A Schur complement for the quantum dimer model on an open ladder of four rungs

The bonds ⟨ij⟩ are 1–2, 1–3, 2–4, 3–4, 3–5, 4–6, 5–6, 5–7, 6–8, 7–8. The states are the coverings of all sites by disjoint bonds. Each way of re-pairing two dimers has amplitude −t, and adds v to the energy of the covering that allows it. Enclose the lowest eigenvalue E₀ for
  (a) t = 1; v = −2
  (b) t = 2; v = −1
  (c) t = 3; v = 2
  (d) t = 3; v = −4

Bounds, including intermediate ones, are rounded outwards (lower ones down, upper ones up). Percentages come from the rounded numbers as printed.

(a) No off-diagonal element is positive, so by Perron–Frobenius some ground state is nonnegative and has every symmetry. Up to the site permutations (1 2)(3 4)(5 6)(7 8) and (1 7)(2 8)(3 5)(4 6), the amplitudes (with their weights) are ψ₁ on [1–2 3–4 5–6 7–8] (1), ψ₂ on [1–2 3–4 5–7 6–8] (2), ψ₃ on [1–2 3–5 4–6 7–8] (1), ψ₄ on [1–3 2–4 5–7 6–8] (1). The weight w counts the configurations that share an amplitude. H is symmetric for the squared norm Σ wψ², and ⟨H⟩ = Σ wψ(Hψ)/Σ wψ². On the amplitudes, H acts as
  (Hψ)₁ = −6ψ₁ − 2ψ₂ − ψ₃
  (Hψ)₂ = −ψ₁ − 4ψ₂ − ψ₄
  (Hψ)₃ = −ψ₁ − 2ψ₃
  (Hψ)₄ = −2ψ₂ − 4ψ₄

Single out ψ₁, which has the lowest diagonal entry. Call its index a, and write Hₐₖ for the coefficient of ψₖ in (Hψ)ₐ. The block Q of the other amplitudes has no positive off-diagonal element. So for any positive vector u, it exceeds the diagonal matrix of the ratios dₖ = (Qu)ₖ/uₖ by a sum of squares. Eliminating those amplitudes then proves H ≥ E, if E is below every dₖ and Σₖ HₐₖHₖₐ/(dₖ − E) ≤ Hₐₐ − E. With u = (1, …, 1) the ratios are −5, −2, −6, and E = −7.14 passes:
  2/(−5 + 7.14) + 1/(−2 + 7.14) ≤ 1.1292 ≤ −6 + 7.14 = 1.14.

With u = (4, 2, 3) the ratios are −19/4, −2, −20/3, and E = −7.07 passes:
  2/(−19/4 + 7.07) + 1/(−2 + 7.07) ≤ 1.0594 ≤ −6 + 7.07 = 1.07.

For an upper bound, ψ = (14, 6, 3, 4) has Hψ = (−99, −42, −20, −28) and ⟨H⟩ = (−1386 − 504 − 60 − 112)/(196 + 72 + 9 + 16) = −2062/293 ≤ −7.0375. Second-order perturbation theory, Hₐₐ − Σₖ HₐₖHₖₐ/(Hₖₖ − Hₐₐ), gives −6 − 1 − 1/4 = −7.25, provably too low.

Hence −7.07 ≤ E₀ ≤ −7.0375, a gap of 3.1% of the trial energy's depth below the best unsymmetrized configuration (at −6). Numerically (uncertified) E₀ ≈ −7.0386, so the lower bound has 97% of the slack.

(b) Now
  (Hψ)₁ = −3ψ₁ − 4ψ₂ − 2ψ₃
  (Hψ)₂ = −2ψ₁ − 2ψ₂ − 2ψ₄
  (Hψ)₃ = −2ψ₁ − ψ₃
  (Hψ)₄ = −4ψ₂ − 2ψ₄

Single out ψ₁. With u = (1, …, 1) the ratios are −4, −1, −6, and E = −6.69 passes:
  8/(−4 + 6.69) + 4/(−1 + 6.69) ≤ 3.6770 ≤ −3 + 6.69 = 3.69.

With u = (17, 9, 15) the ratios are −64/17, −1, −98/15, and E = −6.57 passes:
  8/(−64/17 + 6.57) + 4/(−1 + 6.57) ≤ 3.5699 ≤ −3 + 6.57 = 3.57.

For an upper bound, ψ = (11, 8, 4, 7) has Hψ = (−73, −52, −26, −46) and ⟨H⟩ = (−803 − 832 − 104 − 322)/(121 + 128 + 16 + 49) = −2061/314 ≤ −6.5636. Second-order perturbation theory gives −3 − 8 − 2 = −13, provably too low.

Hence −6.57 ≤ E₀ ≤ −6.5636, a gap of 0.18% of the trial energy's depth below the best unsymmetrized configuration (at −3). Numerically E₀ ≈ −6.56428, so the lower bound has 89% of the slack.

(c) Now
  (Hψ)₁ = 6ψ₁ − 6ψ₂ − 3ψ₃
  (Hψ)₂ = −3ψ₁ + 4ψ₂ − 3ψ₄
  (Hψ)₃ = −3ψ₁ + 2ψ₃
  (Hψ)₄ = −6ψ₂ + 4ψ₄

Single out ψ₃. With u = (1, …, 1) the ratios are 0, −2, −2, and E = −2.17 passes:
  9/(0 + 2.17) ≤ 4.1475 ≤ 2 + 2.17 = 4.17.

For an upper bound, ψ = (4, 4, 3, 4) has Hψ = (−9, −8, −6, −8) and ⟨H⟩ = (−36 − 64 − 18 − 32)/(16 + 32 + 9 + 16) = −150/73 ≤ −2.0547. Second-order perturbation theory gives 2 − 9/4 = −0.25, provably too high.

Hence −2.17 ≤ E₀ ≤ −2.0547, a gap of 2.8% of the trial energy's depth below the best unsymmetrized configuration (at 2). Numerically E₀ ≈ −2.0560, so the lower bound has 99% of the slack.

(d) Now
  (Hψ)₁ = −12ψ₁ − 6ψ₂ − 3ψ₃
  (Hψ)₂ = −3ψ₁ − 8ψ₂ − 3ψ₄
  (Hψ)₃ = −3ψ₁ − 4ψ₃
  (Hψ)₄ = −6ψ₂ − 8ψ₄

Single out ψ₁. With u = (1, …, 1) the ratios are −11, −4, −14, and E = −16.2 passes:
  18/(−11 + 16.2) + 9/(−4 + 16.2) ≤ 4.1993 ≤ −12 + 16.2 = 4.2.

With u = (6, 3, 5) the ratios are −21/2, −4, −76/5, and E = −16.02 passes:
  18/(−21/2 + 16.02) + 9/(−4 + 16.02) ≤ 4.0097 ≤ −12 + 16.02 = 4.02.

For an upper bound, ψ = (15, 8, 4, 6) has Hψ = (−240, −127, −61, −96) and ⟨H⟩ = (−3600 − 2032 − 244 − 576)/(225 + 128 + 16 + 36) = −6452/405 ≤ −15.9308. Second-order perturbation theory gives −12 − 9/2 − 9/8 = −17.625, provably too low.

Hence −16.02 ≤ E₀ ≤ −15.9308, a gap of 2.3% of the trial energy's depth below the best unsymmetrized configuration (at −12). Numerically E₀ ≈ −15.9325, so the lower bound has 98% of the slack.